The fifth electron miniband of an InGaAs-based superlattice with ten layers in 32 nm

At zero in-plane momentum, an electron's envelope u(z) has H = −(d/dz) p (d/dz) + V, with p = (38.1/m) meV nm² for a relative mass m. These model layers repeat without end:

layer | material | d (nm) | V (meV) | m
1 | In0.52Al0.48As | 0.8 | 520 | 0.075
2 | In0.53Ga0.47As | 6 | 0 | 0.043
3 | In0.52Al0.48As | 2 | 520 | 0.075
4 | In0.53Ga0.47As | 5 | 0 | 0.043
5 | In0.52Al0.48As | 1.2 | 520 | 0.075
6 | In0.53Ga0.47As | 4 | 0 | 0.043
7 | In0.52Al0.48As | 1.5 | 520 | 0.075
8 | In0.53Ga0.47As | 5 | 0 | 0.043
9 | In0.52Al0.48As | 2.5 | 520 | 0.075
10 | In0.53Ga0.47As | 4 | 0 | 0.043

Enclose miniband 5 for all Bloch vectors, in meV.

All bounds are rounded outwards (lower ones down, upper ones up). Widths, gaps and percentages come from the printed bounds.

A free (Neumann) cut lets u jump, so it can only lower the levels. A hard (Dirichlet) one forces u = 0, and can only raise them. Neither leaves any dependence on the Bloch vector. Cutting all ten interfaces leaves boxes with levels V + p(jπ/d)², from j = 0 if free and j = 1 if hard. Here p ≈ 508.0, 886.05, 508.0, 886.05, 508.0, 886.05, 508.0, 886.05, 508.0, 886.05 and pπ²/d² ≈ 7834, 242.9, 1253, 349.8, 3482, 546.6, 2228, 349.8, 802.2, 546.6. Rounded outwards, the free levels start 0, 0, 0, 0, 0, 242 and the hard ones 243, 350, 350, 547, 547, 972.

Cutting through the middles of layers 1, 3, 5, 7 and 9 leaves five wells.

between layers | lowest free levels ≥ | lowest hard levels ≤
1 and 3 | 63.9, 320.4 | 138.7, 568.6
3 and 5 | 88.5, 412.2 | 169.1, 703.1
5 and 7 | 104.2, 535.7 | 245.4, 1032.7
7 and 9 | 97.6, 420.1 | 155.6, 649.2
9 and 1 | 104.0, 534.4 | 238.8, 997.6

Sorted, these put miniband 5 in [104.2, 245.4] and miniband 6 above 320.4, which proves a gap between them.

Each level is certified by a count. A layer's solution with end values u and w gives ⟨H − E⟩ = a(u² + w²) − 2buw, where q = √(|E − V|/p), a = pq cot qd and b = pq/sin qd (hyperbolic if E < V). Adding these forms gives an exact Schur complement, a cyclic matrix in which neighbouring interfaces couple by −b (the last by +b if u is antiperiodic). So the levels below E number Σ ⌊qd/π⌋, over layers with E > V, plus that matrix's negative pivots (Wittrick–Williams).

By Floquet theory the bottom of miniband 5 is the fifth periodic level. At E = 187.7, with p and q unrounded in the later columns:

layer | E − V | q | qd | a | b
1 | −332.3 | 0.8088 | 0.647 | 721.235 | 592.766
2 | 187.7 | 0.4603 | 2.762 | −1020.945 | 1099.382
3 | −332.3 | 0.8088 | 1.618 | 444.527 | 169.692
4 | 187.7 | 0.4603 | 2.301 | −365.331 | 547.520
5 | −332.3 | 0.8088 | 0.971 | 548.591 | 363.515
6 | 187.7 | 0.4603 | 1.841 | −112.974 | 423.171
7 | −332.3 | 0.8088 | 1.213 | 490.506 | 267.933
8 | 187.7 | 0.4603 | 2.301 | −365.331 | 547.520
9 | −332.3 | 0.8088 | 2.022 | 425.524 | 110.734
10 | 187.7 | 0.4603 | 1.841 | −112.974 | 423.171

From the interface before layer 1, the diagonal is 608.261, −299.710, −576.418, 79.196, 183.260, 435.617, 377.532, 125.175, 60.193, 312.550 and the corner entry −423.171. These rounded entries have pivots 608, −877, 801, 43.3, −6748, 455, −15.9, 4651, −4.3, 56.2, of the same signs as the exact ones, so the count is 0 + 4 = 4 and the bottom is above 187.7.

The top of miniband 5 is the fifth antiperiodic level. At E = 193.7:

layer | E − V | q | qd | a | b
1 | −326.3 | 0.8015 | 0.641 | 719.72 | 593.49
2 | 193.7 | 0.4676 | 2.805 | −1185.32 | 1255.63
3 | −326.3 | 0.8015 | 1.603 | 441.53 | 170.85
4 | 193.7 | 0.4676 | 2.338 | −399.31 | 575.39
5 | −326.3 | 0.8015 | 0.962 | 546.45 | 364.49
6 | 193.7 | 0.4676 | 1.870 | −127.90 | 433.57
7 | −326.3 | 0.8015 | 1.202 | 487.99 | 269.02
8 | 193.7 | 0.4676 | 2.338 | −399.31 | 575.39
9 | −326.3 | 0.8015 | 2.004 | 422.22 | 111.83
10 | 193.7 | 0.4676 | 1.870 | −127.90 | 433.57

From the interface before layer 1, the diagonal is 591.82, −465.60, −743.79, 42.22, 147.14, 418.55, 360.09, 88.68, 22.91, 294.32 and the corner entry 433.57. These rounded entries have pivots 592, −1061, 743, 2.9, −113726, 420, −87.8, 913, −340, −0.81, of the same signs as the exact ones, so the count is 0 + 5 = 5 and the top is below 193.7.

Bisecting on the same count gives the levels for each choice of cut:

cut at | bottom ≥ | top ≤ | excess over the last row's width | time
every interface | 0 | 547 | 9078% | –
every barrier | 104.2 | 245.4 | 2269% | 1.2 s
middle of layer 1 only | 187.6 | 219.9 | 442% | 0.2 s on average
middle of layer 2 only | 187 | 387 | 3256% | –
middle of layer 3 only | 184.8 | 195.0 | 71% | –
middle of layer 4 only | 178 | 394 | 3524% | –
middle of layer 5 only | 177.7 | 211.0 | 459% | –
middle of layer 6 only | 185 | 401 | 3524% | –
middle of layer 7 only | 178.3 | 208.0 | 398% | –
middle of layer 8 only | 178 | 402 | 3658% | –
middle of layer 9 only | 187.13 | 193.93 | 14% | –
middle of layer 10 only | 181 | 380 | 3239% | –
no cut | 187.73 | 193.69 | – | 0.1 s

The free cut in layer 5 loses about 10 at the bottom. Adding γu² just after it and subtracting γu² just before it changes nothing in the uncut crystal, but makes the bound 181.16 at γ = 530, 187.69 at γ = 1100 and 181.50 at γ = 2100 meV nm. These γ are chosen from the uncut crystal's edge state, as about half, once and twice its p(du/dz)/u ≈ 1069 there.

With no cut, the bottom is also at most 187.74 and the top at least 193.68, so the width lies in [5.94, 5.96]. Miniband 4 ends in [177.70, 177.71], so the gap below lies in [10.02, 10.04]. Miniband 6 starts in [401.72, 401.73], so the gap above lies in [208.03, 208.05].